Making a bootstrap see the offset charge of a Cooper-pair box with Josephson energy −2 cos φ

An island has H = 4(n − g)² + V in units of e²/2C, with V = −2 cos φ and offset charge g = 0.3. The phase has period 2π, and n = −i d/dφ counts Cooper pairs, with no cut-off. Bound the ground energy E₀.

Bounds, including those on the charging energy, ε and the shift, are rounded outwards (lower ones down, upper ones up). Gaps and percentages come from the printed numbers.

The charging energy is 4n² − 2.4n + 0.36. With u = exp(iφ), n − g has the same commutators as n, so squares alone can't prove more than the ground energy at g = 0. But charges are integers, which makes P = n(n − 1) nonnegative.

Subtracting
  1.4n(n − 1)
leaves the charging energy 2.6n² − n + 0.36, which is at least 0.2638 for all real n. Its offset can only raise the energy, so E₀ ≥ 0.2638 + min ε, where ε is the local energy of any exp F under 2.6n² + V. Take
  F = 0.5 cos φ
  ∂F = −0.5 sin φ
  ε = −0.325 − 0.7 cos φ + 0.325 cos 2φ
A sum of squares proves ε ≥ −0.84, so E₀ ≥ −0.5762. With more harmonics,
  F = 0.61 cos φ − 0.03 cos 2φ
  ε = −0.48841 − 0.31884 cos φ + 0.17173 cos 2φ − 0.09516 cos 3φ + 0.00468 cos 4φ
Now ε ≥ −0.73, so E₀ ≥ −0.4662. On the charge states −1, 0, 1, 2,
  H = [6.76, −1, 0, 0; −1, 0.36, −1, 0; 0, −1, 1.96, −1; 0, 0, −1, 11.56],
and the vector (0.14, 1, 0.47, 0.04) gives E₀ ≤ −0.25251.

Level L imposes ⟨O†O⟩ ≥ 0 on products of up to L of V's exponentials, or up to L − 1 and one charge, and ⟨O†PO⟩ ≥ 0 on products of up to L − 1. The duals are checked exactly. The gap is the distance to the best upper bound, relative to the shift E₀(g) − E₀(0) ≈ 0.202.

L | free moments | lower bound without P | with P | gap | seconds
1 | 5 | −0.67 | −0.571 | 1.6 | 0.01
2 | 11 | −0.468 | −0.271 | 0.087 | 0.02
3 | 17 | −0.45569 | −0.25375 | 0.0019 | 0.03
4 | 23 | −0.455158 | −0.2533690 | 2.9×10⁻⁵ | 0.04
5 | 29 | −0.45513923 | −0.25336317 | 4.0×10⁻⁷ | 0.06

A trial state with |n| ≤ 30 gives E₀ ≤ −0.25336309. At g = 0, the last bound without P and a similar trial state put E₀(0) in [−0.45513923, −0.45513860], so the shift lies in [0.20177543, 0.20177614]. At level 2 the heaviest term with P is about 2.1 O†PO, with O ≈ 1 − 0.1u − 0.2u⁻¹, rounded to tenths and without any smaller terms.

kept at level 3 (selected cases) | lower bound | part of the full gain
no P | −0.4557 | 0%
only ⟨P⟩ ≥ 0 | −0.3727 | 41.1%
⟨O†PO⟩ with up to one exponential | −0.2623 | 95.8%
everything | −0.2538 | 100%

The last optimum without P has ⟨n⟩ = g and ⟨n(n − 1)⟩ = −0.11, which no integer charge allows.

As the offset varies:

g | E₀, from level 3 and a trial state
0.1 | [−0.43020, −0.42941]
0.2 | [−0.35773, −0.35677]
0.4 | [−0.153806, −0.153710]
0.5 | [−0.110284, −0.110248]